Moment hierarchy for the spin-1/2 Heisenberg model on a four-coordinated hexagonal net, J = (0.5, 1)

Spins 1/2 sit on an infinite four-coordinated hexagonal net. Its 3D cell has six sites (A1 to A6), and A3(0,0,−2) is A3 shifted by (0,0,−2) cells. Each cell's twelve bonds form two symmetry classes:
class 1, J₁ = 0.5: A1–A2, A1–A3(0,0,−2), A2–A3, A4–A5, A4–A6(0,0,2), A5–A6 (making chains)
class 2, J₂ = 1: A1–A6(0,−1,0), A1–A6(0,−1,1), A2–A5(1,0,0), A2–A5(1,0,1), A3–A4, A3–A4(0,0,1) (making chains)
H = Σ J Sᵢ·Sⱼ counts each bond once, with ħ = 1. Bound the ground-state energy per site, e.

Bounds and proved ranges are rounded outwards (lower ends down, upper ends up), and a tiny safety margin can shift even round values. Gaps and percentages come from the printed numbers.

Let c₁, c₂ be the means of ⟨S·S⟩ over each class. Then e = 0.5 c₁ + c₂. Squares give a first bound. Their four-spin terms cancel by S×S = iS, and an unbonded pair is given its extreme S·S.
Let S be A1's spin, and L₁ the sum over A2, A3(0,0,−2) and L₂ the sum over A6(0,−1,0), A6(0,−1,1). For U = −2.3 S − 0.22 L₁ − 0.5 L₂ + iS×(0.43 L₁ + L₂) and V = 1.15 + S·(0.43 L₁ + L₂),
  0 ≤ U†·U + V² = 5.29 + 3.6049 S·L₁ + 7.2 S·L₂ + 0.187075 L₁² + 0.865 L₁·L₂ + L₂².
On average S·L₁ = 2c₁, S·L₂ = 2c₂, L₁² ≤ 2, L₁·L₂ ≤ 1 and L₂² ≤ 2, so 7.2098 c₁ + 14.4 c₂ ≥ −8.52915.
Multiplying by 5/72 gives e ≥ −0.59231 + R, with the remainder R = −0.00069 c₁ (rounded away from zero). Since c₁ ≤ 1/4, R ≥ −0.00018. So e ≥ −0.5925.

Any state bounds e from above. These repeat a unit along the given cell vectors, perhaps with commuting or disjoint gates on top, so that interval arithmetic can evaluate them on the infinite lattice.
optimized unit | repeated by | e ≤
six unentangled spins | (1,0,0) (0,1,0) (0,0,1) | −0.3125 + 10⁻⁶
six spins with 12 commuting gates exp(−iθSᶻSᶻ), one a bond, in local axes | (1,0,0) (0,1,0) (0,0,1) | −0.4487
one 16-site and one 8-site cluster | (1,1,−2) (1,0,0) (0,1,2) | −0.4439
one 16-site and one 8-site cluster joined by three 4-site and two 3-site gates | (1,0,0) (0,1,1) (0,0,4) | −0.4606

The matrix ⟨P†Q⟩ over any list of operators is positive semidefinite in every state. A ground state averaged over symmetries keeps its energy, so entries can be equated under translations and 12 point operations, and many vanish or coincide by spin symmetries and time reversal. Optimizing over the remaining entries, or moments, is a semidefinite program, whose dual certificate is verified in interval arithmetic. The list is centred on A1, with 1 included, and reach is the sum of an operator's sites' distances from the centre, in bonds. For example, with A1, A2, A6(0,−1,0) as sites 0 to 2, the matrix's real part, summed over components, includes
P \ Q | S₀ | S₁ | S₂ | iS₀×S₁ | iS₀×S₂
S₀ | 3/4 | c₁ | c₂ | −c₁ | −c₂
S₁ | c₁ | 3/4 | ⟨S₁·S₂⟩ | c₁ | 0
S₂ | c₂ | ⟨S₁·S₂⟩ | 3/4 | 0 | c₂
iS₀×S₁ | −c₁ | c₁ | 0 | 3/8 − (1/2)c₁ | (1/2)⟨S₁·S₂⟩
iS₀×S₂ | −c₂ | 0 | c₂ | (1/2)⟨S₁·S₂⟩ | 3/8 − (1/2)c₂

rung | operators added (how many) | moments | e ≥ | relative gap to −0.4606 | uncertified c₁, c₂ | seconds
1 | Sᵢ to reach 1 (5) | 6 | −1.1251 | 144% | −0.75, −0.75 | <0.1
2 | Sᵢ to reach 3 (47) | 104 | −1.0183 | 121% | −0.63, −0.70 | <0.1
3 | Sᵢ·Sⱼ on bonds to reach 3 (16) | 146 | −0.7102 | 54% | −0.37, −0.53 | <0.1
4 | Sᵢ×Sⱼ on bonds to reach 6 (61) | 540 | −0.5341 | 16% | −0.20, −0.43 | 0.2
5 | rank-2 SᵢSⱼ on bonds to reach 3 (16) | 540 | −0.5341 | 16% | −0.20, −0.43 | 0.2
6 | products of spins two steps apart to reach 2 (54) | 1224 | −0.5272 | 14% | −0.20, −0.43 | 1
7 | three-spin products to reach 2 (24) | 1341 | −0.5219 | 13% | −0.21, −0.42 | 1
8 | Sᵢ×Sⱼ on bonds to reach 7 (127); three-spin products to reach 5 (120) | 4405 | −0.5154 | 12% | −0.20, −0.41 | 32
Rank 2 is the symmetric traceless part of the tensor product, and pairs two steps apart get all three products. Three-spin products live on connected triples, as Sᵢ(Sⱼ·Sₖ) and Sᵢ·(Sⱼ×Sₖ). The levels of a two-arm star require 2c₂ ≥ −1, but rungs 1, 2 and 3 have −1.50, −1.40 and −1.06. Rung 4 has −0.86.

Starting from rung 7's −0.5219, each group of operators is either dropped or extended by one shell, and the extensions' gains were used to choose rung 8:
operators | e ≥ if dropped | next reach (how many) | moments | e ≥ if extended
Sᵢ | −0.5463 | 4 (97) | 1908 | −0.5209
Sᵢ·Sⱼ on bonds | −0.5219 | 5 (52) | 1667 | −0.5219
Sᵢ×Sⱼ on bonds | −0.5440 | 7 (127) | 2563 | −0.5188
rank-2 SᵢSⱼ on bonds | −0.5219 | 5 (52) | 1667 | −0.5219
products of spins two steps apart | −0.5252 | not run | – | –
three-spin products | −0.5272 | 3 (72) | 1614 | −0.5191
Dropping Sᵢ costs most, 0.0244 or 40% of that rung's gap. Of the extensions that were run, that of Sᵢ×Sⱼ on bonds gains most, 0.0031 or 5.1% of that rung's gap. Adding Sᵢ·Sⱼ on bonds gained 0.3081 at first, but none of that is lost by dropping them now.

Rung 8 raises the −0.5925 worked out above to −0.5154, with a separate certificate that isn't printed. So −0.5154 ≤ e ≤ −0.4606, which is 0.1481 to 0.2029 below the unentangled state's −0.3125. Diagonalizing 18 sites with periods (1,0,0) (0,1,0) (0,0,3) gives an uncertified −0.5079. Minimizing and maximizing a mean under rung 7 and e ≤ −0.4606 bounds it too.
symmetry-averaged mean | rung 8, uncertified | best trial state | proved range
c₁ | −0.202 | −0.072 | −0.386 to −0.008
c₂ | −0.414 | −0.425 | −0.457 to −0.267
S·S on A1–A1(0,0,1) (2 steps) | 0.178 | not run | −0.035 to 0.248
S·S on A1–A3 (2 steps) | 0.040 | not run | −0.236 to 0.233
S·S on A1–A2(0,0,−1) (3 steps) | −0.064 | not run | −0.214 to 0.120
S·S on A1–A6(0,−1,−1) (3 steps) | −0.128 | not run | −0.365 to 0.235
S·S on A1–A5 (4 steps) | 0.069 | not run | not run

At other values of J₁, rung 7 and a state with commuting gates, its repeating unit and angles chosen afresh for each row, give these bounds, beside the rung's uncertified means:
J₁ | e ≥ | e ≤ | relative gap | c₁ | c₂ | S·S on A1–A1(0,0,1)
−0.1 | −0.4636 | −0.4180 | 11% | 0.10 | −0.45 | 0.21
0.1 | −0.4629 | −0.4114 | 13% | −0.10 | −0.45 | 0.21
0.3 | −0.4870 | −0.4281 | 14% | −0.14 | −0.44 | 0.19
0.7 | −0.5699 | −0.4690 | 22% | −0.27 | −0.38 | 0.15
0.9 | −0.6289 | −0.5320 | 18% | −0.32 | −0.34 | 0.13
1.3 | −0.7692 | −0.6716 | 15% | −0.38 | −0.28 | 0.09